Is there a complete gap above band 6 of a hexagonal lattice with plane group p31m?

An atom in the infinite continuum has H = −∇² + V with

V = 0.5 [cos x + cos y + cos(x − y)] − 0.4 [sin(2x − y) − sin(x − 2y) − sin(x + y)] + 0.2 [cos 3x + cos 3y + cos(3x − 3y)].

The coordinates are the phases bᵢ·r of the cell's reciprocal basis, so ∇² = ∂x² + ∂x∂y + ∂y², with energies in units of ħ²b₁²/2m. Reciprocal vectors G = (h, j) have integer entries, and |G|² = h² + hj + j². Bound Δ = min E₇(k) − max E₆(k), over the whole Brillouin zone of the primitive cell.

Bounds are rounded outwards (lower ones down, upper ones up), and squared distances are rounded up. Percentages and bounds on Δ come from the printed numbers, unless marked “before rounding” or “by slope”.

Term by term V ≥ −(0.5×3 + 0.4×3 + 0.2×3) = −3.3, and subdividing the cell proves V ≥ v = −1.11. Treated as separate oscillators (uncertified), the wells give Δ ≈ 1.5.

well at (in units of π) | per primitive cell | V | curvatures κ | quanta √(2κ) | lowest level
(0.25, 1.26) | 6 | −1.10 | 1.12, 2.32 | 1.50, 2.15 | 0.73

Symmetry and time reversal leave 1/12 of the zone, a triangle with corners Γ = (0, 0), M = (1/2, 0) and K = (1/3, 1/3), where |k|² ≤ 1/3. Plane waves up to a cutoff give upper bounds. On the rest H(k) ≥ d(G) = (|G| − |k|max)² − 1.11. If every d exceeds 2, subtracting Σ V|G⟩⟨G|V/(d − 2) over them (Schur) gives a lower matrix, whose levels below 2 are lower bounds at every k. Where a coarse search puts the edges, the two matrices give:

G² up to | waves | least d | E₆ at (1/3, 2/15) | E₇ at Γ
3 | 13 | (√4 − 0.577)² − 1.11 ≈ 0.9 | ≤ 1.764, no lower bound | ≤ 1.537, no lower bound
4 | 19 | (√7 − 0.577)² − 1.11 ≈ 3.2 | [1.538, 1.670] | [1.476, 1.526]
13 | 55 | (√16 − 0.577)² − 1.11 ≈ 10.6 | [1.6467, 1.6479] | [1.51458, 1.51540]
27 | 97 | (√28 − 0.577)² − 1.11 ≈ 21.1 | [1.647086, 1.647097] | [1.514891, 1.514896]

With 97 waves, the symmetry points and corners show that Δ ≤ 1.515 − 1.619 = −0.104:

k | levels for V = 0 | lower bands, roughly | E₆ | E₇
Γ | 0, 1 (×6) | −0.29, 0.48, 0.48, 0.48, 1.23 | [1.229, 1.230] | [1.514, 1.515]
M | 1/4 (×2), 3/4 (×2), 7/4 (×4) | −0.15, 0.004, 0.42, 0.84, 1.38 | [1.619, 1.620] | [1.693, 1.694]
K | 1/3 (×3), 4/3 (×3), 7/3 (×6) | −0.08, −0.08, 0.36, 1.12, 1.12 | [1.442, 1.443] | [1.902, 1.903]

In between, use that H(k) − |k|² is affine in k. Cut the domain into six cells and freeze the six lowest states of each centre. Their top Ritz value is at least E₆ and convex in k, so the corners prove E₆ ≤ 1.759:

corners | top Ritz value there
Γ, (1/4, 0), (1/6, 1/6) | 1.304, 1.398, 1.468
(1/6, 1/6), (1/3, 1/12), (1/4, 1/4) | 1.466, 1.595, 1.723
(1/4, 0), (1/3, 1/12), (1/6, 1/6) | 1.398, 1.586, 1.475
(1/4, 0), M, (1/3, 1/12) | 1.401, 1.755, 1.583
(1/4, 1/4), (1/3, 1/12), K | 1.597, 1.759, 1.450
(1/3, 1/12), M, K | 1.746, 1.675, 1.465

For E₇, cut the domain afresh, and in each cell add to the lower matrix a large multiple of the projector on the centre's six lowest states. That has rank six, so the least eigenvalue μ is still at most E₇. For any point c, μ − |k − c|² is concave in k, so its least value at the corners bounds the whole cell. With rounded entries this gives E₇ ≥ 1.458:

corners | μ there | c | squared distance to c | least difference
Γ, (1/4, 0), (1/12, 1/12) | 1.458, 1.761, 1.618 | Γ | 0, 0.063, 0.021 | 1.458
(1/12, 1/12), (1/4, 0), (1/6, 1/6) | 1.615, 1.773, 1.834 | (1/12, 1/12) | 0, 0.021, 0.021 | 1.615
(1/6, 1/6), (1/3, 1/12), (1/4, 1/4) | 1.836, 1.736, 1.586 | (1/4, 1/4) | 0.021, 0.021, 0 | 1.586
(1/4, 0), M, (1/6, 1/6) | 1.783, 1.530, 1.813 | M | 0.063, 0, 0.084 | 1.530
(1/4, 1/4), (1/3, 1/12), K | 1.710, 1.555, 1.891 | (1/3, 1/12) | 0.021, 0, 0.063 | 1.555
(1/3, 1/12), M, K | 1.568, 1.639, 1.865 | (1/3, 1/12) | 0, 0.021, 0.063 | 1.568

Conversely, E₆ ≥ 1.654850 at about (0.232, 0.232), found by the bisection below, and E₇ ≤ 1.514896 at Γ, so Δ ≤ −0.139954. The slack is the distance to that, as a share of its size. Now bisect the worst cell repeatedly, each half keeping its parent's bound if that is better. Here the corner values and distances aren't rounded. For comparison, the last column uses only that √(E + 1.11) has slope at most 1 in k, with at least as many cells.

cells | max E₆ ≤ | min E₇ ≥ | Δ ≥ | slack | time | Δ ≥, by slope
1 + 1 | 2.075 | 1.230 | −0.845 | 504% | 20 ms | −2.054
6 + 6 | 1.759 | 1.458 | −0.301 | 115% | 0.2 s | −0.912
24 + 24 | 1.694 | 1.514 | −0.180 | 29% | 0.6 s | −0.366
100 + 24 | 1.6593 | 1.5148 | −0.1445 | 3.2% | 1.2 s | −0.201
400 + 24 | 1.654865 | 1.514891 | −0.139974 | 0.014% | 3.3 s | −0.154

So −0.139974 ≤ Δ ≤ −0.139954, and the bands overlap. Before rounding, the cutoff's uncertainty in the two levels behind the upper bound makes up 63% of this interval. Discarding the cells whose bounds rule them out puts the maximum within 0.080 of (0.232, 0.232) and the minimum within 0.0012 of Γ, up to symmetry, so the overlap is indirect. The symmetry points and corners alone overestimate Δ by at least 1.514 − 1.62 + 0.1399 = 0.0339.

The same proof at other depths gives:

V scaled by | max E₆ | min E₇ | Δ
0.5 | [1.739, 1.741] | [1.273, 1.274] | [−0.468, −0.465]
1 | [1.654850, 1.654865] | [1.514891, 1.514896] | [−0.139974, −0.139954]
1.5 | [1.568, 1.569] | [1.567, 1.568] | [−0.002, 0.000]
2 | [1.344, 1.345] | [1.543, 1.544] | [0.198, 0.200]

The gap opens between 1 and 2 times this depth.